Three strictly correlated electrons in a dot of 9 squares

In the continuous plane, the density ρ is constant on unit squares, listed with their lowest corners: A (1,0) 0.2, B (2,0) 0.1, C (0,1) 0.5, D (1,1) 0.3, E (2,1) 0.2, F (0,2) 0.8, G (1,2) 0.5, H (2,2) 0.3, J (3,2) 0.1. Pairs at distance d repel with w = 1/d. V is the least mean repulsion of any plan, a joint distribution of the 3 positions with density ρ.

Bounds on V are rounded outwards (lower ones down, upper ones up). Gaps come from the printed numbers.

With ∫rρ = (4, 5.9) and ∫r²ρ = 21.00, the mean d² of a pair is at most (21.00 − 50.81/3) ≈ 4.06, which would need a fixed centre of mass. As w is falling and convex in d², V ≥ 1.488.

A plan on cell centres becomes a continuous one, with the same distances, when all particles slide together across their cells. This one gives V ≤ 1.933:
probability | cells | d² | repulsion, rounded
0.2 | AFG | 5, 4, 1 | 0.447 + 0.500 + 1.000 = 1.947
0.1 | BCG | 5, 5, 2 | 0.447 + 0.447 + 0.707 = 1.601
0.1 | CEF | 4, 1, 5 | 0.500 + 1.000 + 0.447 = 1.947
0.1 | CEG | 4, 2, 2 | 0.500 + 0.707 + 0.707 = 1.914
0.1 | CFG | 1, 2, 1 | 1.000 + 0.707 + 1.000 = 2.707
0.1 | CFH | 1, 5, 4 | 1.000 + 0.447 + 0.500 = 1.947
0.2 | DFH | 2, 2, 4 | 0.707 + 0.707 + 0.500 = 1.914
0.1 | DFJ | 2, 5, 9 | 0.707 + 0.447 + 0.333 = 1.487

For a lower bound, take any plan and round each coordinate up or down at random, independently and without bias, to a mesh of spacing h. That adds a variance of h²/6 on average, so if w″ ≤ κ the repulsion rises by at most κh²/6 for each pair and axis, or κh² in all. Lowering 1/d to (3c² − d²)/(2c³) for d < c makes κ = 2/c³. Whatever the plan, each cell's weight goes equally to its corners, giving node occupations m. So for any potential u on the nodes, the rounded plan costs at least the mesh bound, Σmu + min(repulsion − Σu), minimized over all their configurations. For h = 1 and c = 2, with an optimal u rounded:
y = 0, x = 1, 2, 3: m = 0.05, 0.075, 0.025; u = 0.261, 0.225, 0.075
y = 1, x = 0, 1, 2, 3: m = 0.125, 0.25, 0.2, 0.075; u = 0.379, 0.57, 0.485, 0.262
y = 2, x = 0, 1, 2, 3, 4: m = 0.325, 0.525, 0.325, 0.15, 0.025; u = 0.54, 0.734, 0.647, 0.332, 0.034
y = 3, x = 0, 1, 2, 3, 4: m = 0.2, 0.325, 0.2, 0.1, 0.025; u = 0.387, 0.577, 0.454, 0.262, 0
Rounded down, Σmu is 1.5420 and the minimum is −0.0859, with particles at (3, 0), (1, 2) and (1, 2).

Finer meshes, with upper bounds from sliding plans across cells of side h (the best of which stands for V in gap/V), give
h | nodes | c | mesh bound | κh², rounded up | V ≥ | V ≤ | gap/V | time
1 | 17 | 2 | 1.456 | 0.250 | 1.206 | 1.933 | 43% | 0.02 s
1/2 | 51 | 1.7 | 1.599 | 0.102 | 1.497 | 1.752 | 15% | 0.06 s
1/3 | 103 | 1.5 | 1.651 | 0.066 | 1.585 | 1.723 | 8.1% | 0.2 s
1/4 | 173 | 1.5 | 1.656 | 0.038 | 1.618 | 1.714 | 5.6% | 0.7 s
1/6 | 367 | 1.4 | 1.676 | 0.021 | 1.655 | 1.707 | 3.0% | 6 s

Averages over the finest plan (uncertified):
one electron in | the others' centre | nearest neighbour
A, around (1.5, 0.5) | (1.2, 2.4) | 1.8
B, around (2.5, 0.5) | (0.9, 2.3) | 2.1
C, around (0.5, 1.5) | (1.6, 2.2) | 1.4
D, around (1.5, 1.5) | (1.3, 2.5) | 1.4
E, around (2.5, 1.5) | (0.7, 2.2) | 1.8
F, around (0.5, 2.5) | (1.7, 1.7) | 1.4
G, around (1.5, 2.5) | (1.2, 1.5) | 1.4
H, around (2.5, 2.5) | (0.8, 1.9) | 1.8
J, around (3.5, 2.5) | (0.9, 2.1) | 2.3